Hydrogen in a lens-shaped cavity

Hard paraboloids keep an electron to r + z < 3 and r − z < 6, with H = −½∇² − 1/r, in atomic units. Enclose E, the lowest level with L_z = 0, in the 3D continuum.

Bounds are rounded outwards (lower ones down, upper ones up), as are the least and greatest ratios before they are added. Gaps come from the printed numbers.

The cavity runs from z = −3 to 1.5, so the free atom gives E ≥ −0.5. The ball of radius 1.5 about the nucleus fits inside, so a local-energy bound in it gives E ≤ 0.4371. The ball of radius 4.5 contains the cavity, so a local-energy bound in it gives E ≥ −0.4923.

With ξ = r + z, η = r − z and ψ = f(ξ)g(η), r(H − ε)ψ/ψ = α(ξ) + β(η) − 1, where
  αf = −ξf″ − f′ − ½εξf,
  βg = −ηg″ − g′ − ½εηg.
For positive f and g that vanish at the wall, min α + min β ≥ 1 proves E ≥ ε, and max α + max β ≤ 1 proves E ≤ ε, since (H − ε)ψ/ψ then has one sign (Barta). Put ξ = 3t in f and η = 6t in g, with derivatives in t from now on. When a quotient's numerator and denominator are expanded in t^j(1 − t)^(n − j), it is a weighted mean of the ratios of their coefficients.

At ε = −0.5:
  12αf = −4t f″ − 4f′ + 9t f, and a finite α needs f″(1) = −f′(1),
  f = (1 − t)(8 − 7t + 4t² − t³) = 8 − 15t + 11t² − 5t³ + t⁴,
  α = (60 − 44t + t² + 36t³ − 9t⁴)/[12(8 − 7t + 4t² − t³)],
  with ratios 60/96 ≈ 0.6250, 196/300 ≈ 0.6533, 229/372 ≈ 0.6156, 146/216 ≈ 0.6759, 44/48 ≈ 0.9167.
  βg = −(1/6)t g″ − (1/6)g′ + 1.5t g, and a finite β needs g″(1) = −g′(1),
  g = (1 − t)(6 − 8t + 5t² − t³) = 6 − 14t + 13t² − 6t³ + t⁴,
  β = (7/3 + (8/3)t − (28/3)t² + 7.5t³ − 1.5t⁴)/(6 − 8t + 5t² − t³),
  with ratios (7/3)/6 ≈ 0.3889, 12/16 ≈ 0.7500, (38/3)/17 ≈ 0.7451, (37/6)/9 ≈ 0.6852, (5/3)/2 ≈ 0.8333.
Since 0.615 + 0.388 > 1, E ≥ −0.5.

At ε = −0.28:
  3αf = −t f″ − f′ + 1.26t f,
  f = (1 − t)(41 − 30t + 15t² − 5t³ + t⁴) = 41 − 71t + 45t² − 20t³ + 6t⁴ − t⁵,
  α = (71 − 57.34t + 33.2t² − 6.1t³ − 6.3t⁴ + 1.26t⁵)/[3(41 − 30t + 15t² − 5t³ + t⁴)],
  with ratios 71/123 ≈ 0.5772, 297.66/525 ≈ 0.5670, 513.84/915 ≈ 0.5616, 459.46/810 ≈ 0.5672, 206.74/363 ≈ 0.5695, 35.72/66 ≈ 0.5412.
  6βg = −t g″ − g′ + 5.04t g,
  g = (1 − t)(6 − 9t + 8t² − 4t³ + t⁴) = 6 − 15t + 17t² − 12t³ + 5t⁴ − t⁵,
  β = (15 − 22.76t + 9.64t² + 15.32t³ − 20.16t⁴ + 5.04t⁵)/[6(6 − 9t + 8t² − 4t³ + t⁴)],
  with ratios 15/36 ≈ 0.4167, 52.24/126 ≈ 0.4146, 68.6/192 ≈ 0.3573, 57.68/156 ≈ 0.3697, 23.36/66 ≈ 0.3539, 2.08/12 ≈ 0.1733.
Since 0.578 + 0.417 < 1, E ≤ −0.28.

Polynomials fitted to flatten α and β do better, and are checked exactly. Numerical solutions guide the fits and each ε. The ranges are taken at ε ≈ E, and gaps are relative to the free level's binding 1/2. Degrees 2 and 3 gave no enclosure.
degree | range of α | range of β | lower | upper | relative gap | seconds
4 | 0.012 | 0.064 | −0.40 | −0.26 | 0.28 | 0.2
6 | 5.5e-5 | 0.0013 | −0.3100 | −0.3082 | 0.0036 | 0.1
8 | 1.2e-7 | 1.1e-5 | −0.308969 | −0.308955 | 2.8e-5 | 0.1
11 | 4.6e-12 | 3.1e-9 | −0.3089613400 | −0.3089613361 | 7.8e-9 | 0.2
α and β approach the separation constants 0.5799 and 0.4201 (uncertified).

Varying the limit on r + z:
limit on r + z | lower | upper
2.1 | −0.08198 | −0.08197
2.7 | −0.25402 | −0.25401
3 | −0.30897 | −0.30896
4.2 | −0.42401 | −0.42400